Building a superpotential for a Coulomb potential with an exponential core, one function at a time

In the continuum in three dimensions, H = −½∇² + V(r) in atomic units, with V(r) = −1/r + 2e^(−2r). Bound the lowest level E with ℓ = 0 and with ℓ = 1 by factorizing H. Errors are relative to the binding energy.

Bounds are rounded outwards (lower ones down, upper ones up). Errors come from the printed numbers, unless stated otherwise.

For ℓ = 0 and any φ(r), let A = d/dr − 1/r + φ. On reduced radial functions H = ½A†A + L, where L = V + ½(φ′ + 2φ/r − φ²), so E ≥ inf L (Barta), as A†A ≥ 0. If the solution of Au = 0 has a finite norm and energy, it gives the upper bound ⟨L⟩. Maximizing inf L is a convex problem. Of 27 candidate terms, each step adds the one that does best and can be rounded and proved in interval arithmetic, with near ties going to the shorter formula. A few of the others, picked by rank, are compared with it, using unrounded and uncertified optima. The tables give each step's bounds, L at a few radii, and the time to round and prove the lower bound. Errors are measured from the middle of the node count's interval.

1. Alone, 1/(10 + r) leaves an error of 35%. Using e^(−0.1r) instead would make it about the same, and using 1/√r instead would make it 1.3 times as large. With φ = 10/(10 + r), L = −1/r + 10/(r(10 + r)) − 55/(10 + r)² + 2e^(−2r) ≥ −0.429, tightest at r ≈ 2.0. Here u = r (10 + r)⁻¹⁰.
2. Adding r e^(−r) removes 83% of the error. That gain would be 98% as large with r/(1 + r²), 46% with e^(−2r) and 5.3% with a constant. With φ = 11.2/(10 + r) − 0.95r e^(−r), L = −1/r + 11.2/(r(10 + r)) − 68.32/(10 + r)² − 1.425e^(−r) + 0.475r e^(−r) + 10.64r e^(−r)/(10 + r) + 2e^(−2r) − 0.45125r²e^(−2r) ≥ −0.337, tightest at r ≈ 1.3 and 3.7. Here u = r (10 + r)^(−11.2) exp(−0.95e^(−r) − 0.95r e^(−r)).
3. Adding r e^(−2r) removes 81% of the error. That gain would be 93% as large with r/(0.25 + r²), 45% with 1/(2 + r) and under 1% with 1/r. With φ = 10.15/(10 + r) − 0.717r e^(−r) − 0.49r e^(−2r), L = −1/r + 10.15/(r(10 + r)) − 56.58625/(10 + r)² − 1.0755e^(−r) + 0.3585r e^(−r) + 7.27755r e^(−r)/(10 + r) + 1.265e^(−2r) + 0.49r e^(−2r) − 0.2570445r²e^(−2r) + 4.9735r e^(−2r)/(10 + r) − 0.35133r²e^(−3r) − 0.12005r²e^(−4r) ≥ −0.3213, tightest at r ≈ 1.1 and 2.7.

A validated node count gives −0.317670 < E < −0.317669.
step | lower | error | upper | error | L(0.3) | L(1) | L(2) | L(3.4) | L(6) | time
1 | −0.429 | 35% | −0.290 | 8.7% | 0.482 | −0.275 | −0.429 | −0.379 | −0.277 | 10 ms
2 | −0.337 | 6.1% | −0.3160 | 0.53% | 0.002 | −0.330 | −0.328 | −0.336 | −0.304 | 30 ms
3 | −0.3213 | 1.1% | −0.31703 | 0.20% | −0.3164 | −0.3211 | −0.3206 | −0.3189 | −0.2726 | 50 ms

Refitting without one term multiplies the final unrounded error by ∞ (1/(10 + r)), 22 (r e^(−r)) and 5.5 (r e^(−2r)). At step 3 the dual optimum (uncertified), the lowest-energy distribution that these terms can't rule out, puts probabilities 0.022, 0.328 and 0.650 at r ≈ 0.309, 0.974 and 2.68. Its ⟨r⟩ ≈ 2.07 and ⟨V⟩ ≈ −0.527 compare with the true 2.23 and −0.532.

For ℓ = 1, L = V + ½(φ′ + 4φ/r − φ²).

1. Alone, a constant leaves an error of 5.6%. Using 1/(20 + r) instead would make it 2.5 times as large, and using e^(−0.05r) instead would make it 2.8 times as large. With φ = 0.5, L = 2e^(−2r) − 0.125 ≥ −0.125, tightest at r = ∞. Here u = r² exp(−0.5r).
2. Adding 1/r removes 9.1% of the error. That gain would be 98% as large with 1/√r. With φ = 0.49 + 0.00004/r, L = 0.0000599992/r² − 0.0200196/r − 0.12005 + 2e^(−2r) ≥ −0.1244, tightest at r ≈ 4.0. Here u = r^(1.99996) exp(−0.49r).
3. Adding r e^(−r) removes 73% of the error. That gain would be 57% as large with r/(25 + r²). With φ = 0.479 + 0.001/r − 0.22r e^(−r), L = 0.0014995/r² − 0.042479/r − 0.1147205 − 0.54978e^(−r) + 0.21538r e^(−r) + 2e^(−2r) − 0.0242r²e^(−2r) ≥ −0.12, tightest at r ≈ 2.6 and 6.4.

A validated node count gives −0.1183766 < E < −0.1183765.
step | lower | error | upper | error | L(1) | L(3.1) | L(5) | L(7.7) | L(10) | time
1 | −0.125 | 5.6% | −0.1167 | 1.4% | 0.1457 | −0.1209 | −0.1249 | −0.1250 | −0.1250 | 3 ms
2 | −0.1244 | 5.1% | −0.1172 | 0.99% | 0.1307 | −0.1224 | −0.1240 | −0.1226 | −0.1221 | 20 ms
3 | −0.12 | 1.4% | −0.118285 | 0.077% | −0.0113 | −0.1194 | −0.1195 | −0.1197 | −0.1189 | 40 ms

These factorizations alone put the excitation energy between 0.1970 and 0.2031.